Ising model on the quartz net, with J₁, J₂ and J₃

The infinite quartz net has sites (1,0,0), (0,1,1), (1,1,2), repeated with periods (2,0,0), (0,2,0) and (0,0,3), with metric R² = 2x² + 2xy + 2y² + z². Each site has a spin σ = ±1, and H = Σ J σᵢσⱼ, counting each pair once, with couplings labelled by symmetry class.

class | R² | example | pairs per site
1 | 3 | (1,0,0) to (0,1,1) | 2
2 | 6 | (1,0,0) to (1,1,2) | 2
3 | 7 | (−1,0,0) to (0,1,1) | 2

Bound the ground-state energy per site, E₀, for (J₁, J₂, J₃) = (5, 5, 4), (1, 1, −1) and (−4, 1, 3).

With spatial averages C = ⟨σᵢσⱼ⟩, the energy per site is E = 2J₁C₁ + 2J₂C₂ + 2J₃C₃. An inequality that holds in every state of a small cluster can be averaged over all the cluster's symmetry images. That makes it a linear constraint on these moments in any configuration, periodic or not. Below, a, b, c, … are the values on a cluster's sites, in order, and brackets give the classes of their pairs. Each step adds a constraint that the last optimum violates, and minimizes E again. The steps were picked from a wider search, with the final certificate known.

For (5, 5, 4), E = 10C₁ + 10C₂ + 8C₃. Term by term, E ≥ −28 at the moments (C₁, C₂, C₃) = (−1, −1, −1).
On the triangle a (1,0,0), b (0,1,1), c (1,−1,2) [ab in class 1; ac in 2; bc in 3], ⟨(a+b+c)²⟩ = 3 + 2C₁ + 2C₂ + 2C₃ ≥ 1, as the sum is odd, so L₁ = 1 + C₁ + C₂ + C₃ ≥ 0. It was −2 at the last optimum; now linear programming gives E ≥ −12 at (−1, −1, 1).
On the right triangle a (1,0,0), b (0,1,1), c (1,1,2) [ab, bc in 1; ac in 2], (a+b+c)² ≥ 1 gives L₂ = 1 + 2C₁ + C₂ ≥ 0. It was −2; now E ≥ −10 at (0, −1, 0).
The certificate is E + 10 = 8L₁ + L₂ + (1 + C₂), in which no term is negative. From above, a search of periodic cells suggests σ = −1 only where z ≡ 0, 1 mod 4 (12-site cell). Per cell 12 of 24, 24 of 24 and 12 of 24 pairs are antiparallel, which matches the optimum, so E₀ = −10.
Relative to the ordering energy (a uniformly random configuration’s energy minus this one’s), 10, the gap went 180%, 20%, 0, and dropping one constraint reopens it to 80% (L₁) or 20% (L₂). For general couplings the multipliers are 2J₃ on L₁, J₁ − J₃ on L₂ and 2J₂ − J₁ − J₃ on (1 + C₂). Varying J₃ alone, the proof holds for 0 ≤ J₃ ≤ 5. Above 5 the structure is beaten by σ = −1 only where z ≡ 0 mod 2 (6-site cell), with moments (−1, 1, −1).

For (1, 1, −1), E = 2C₁ + 2C₂ − 2C₃. With L₁ and L₂, E ≥ −4 at (0, −1, 1).
On the sites of L₁, (a−b+c)² ≥ 1 gives L₃ = 1 − C₁ + C₂ − C₃ ≥ 0. It was −1; now E ≥ −10/3 at (−1/3, −1/3, 1).
The certificate is E + 10/3 = (4/3)L₂ + (2/3)L₃ + (4/3)(1 − C₃). Take σ = +1 only where x − y ≡ 0 mod 3 (9-site cell). Per cell 12 of 18, 12 of 18 and 0 of 18 pairs are antiparallel, which matches the optimum, so E₀ = −10/3.
Relative to the ordering energy, 10/3, the gap went 20%, 0, and dropping one constraint reopens it to 80% (L₂) or 20% (L₃). The simpler choice of σ = −1 only where z ≡ 0 mod 2 (6-site cell) has moments (−1, 1, −1), so the certificate's nonzero terms are L₃ = 4 and 1 − C₃ = 2, and it lies (2/3)·4 + (4/3)·2 = 16/3 above the lower bound.

For (−4, 1, 3), E = −8C₁ + 2C₂ + 6C₃. With L₁ to L₃, E ≥ −16 at (1, −1, −1).
On the sites of L₂, (a−b+c)² ≥ 1 gives L₄ = 1 − 2C₁ + C₂ ≥ 0. It was −2; now E ≥ −12 at (1, 1, −1).
On the sites of L₁, (b+c−a)² ≥ 1 gives L₅ = 1 − C₁ − C₂ + C₃ ≥ 0. It was −2; now E ≥ −28/3 at (1/3, −1/3, −1).
The certificate is E + 28/3 = (10/3)L₄ + (4/3)L₅ + (14/3)(1 + C₃). Take σ = −1 only where 2x − 2y + 3z ≡ 0, 1, 2 mod 6 (18-site cell). Per cell 12 of 36, 24 of 36 and 36 of 36 pairs are antiparallel, which matches the optimum, so E₀ = −28/3.
Relative to the ordering energy, 28/3, the gap went 71%, 29%, 0, and dropping one constraint reopens it to 71% (L₄) or 29% (L₅). As C₂ = −1/3 + (1/3)L₄ − (2/3)L₅ + (2/3)(1 + C₃), any configuration within ε of E₀ has −1/3 − (1/2)ε ≤ C₂ ≤ −1/3 + (1/7)ε.

The searches whose results were kept took 0.7 s.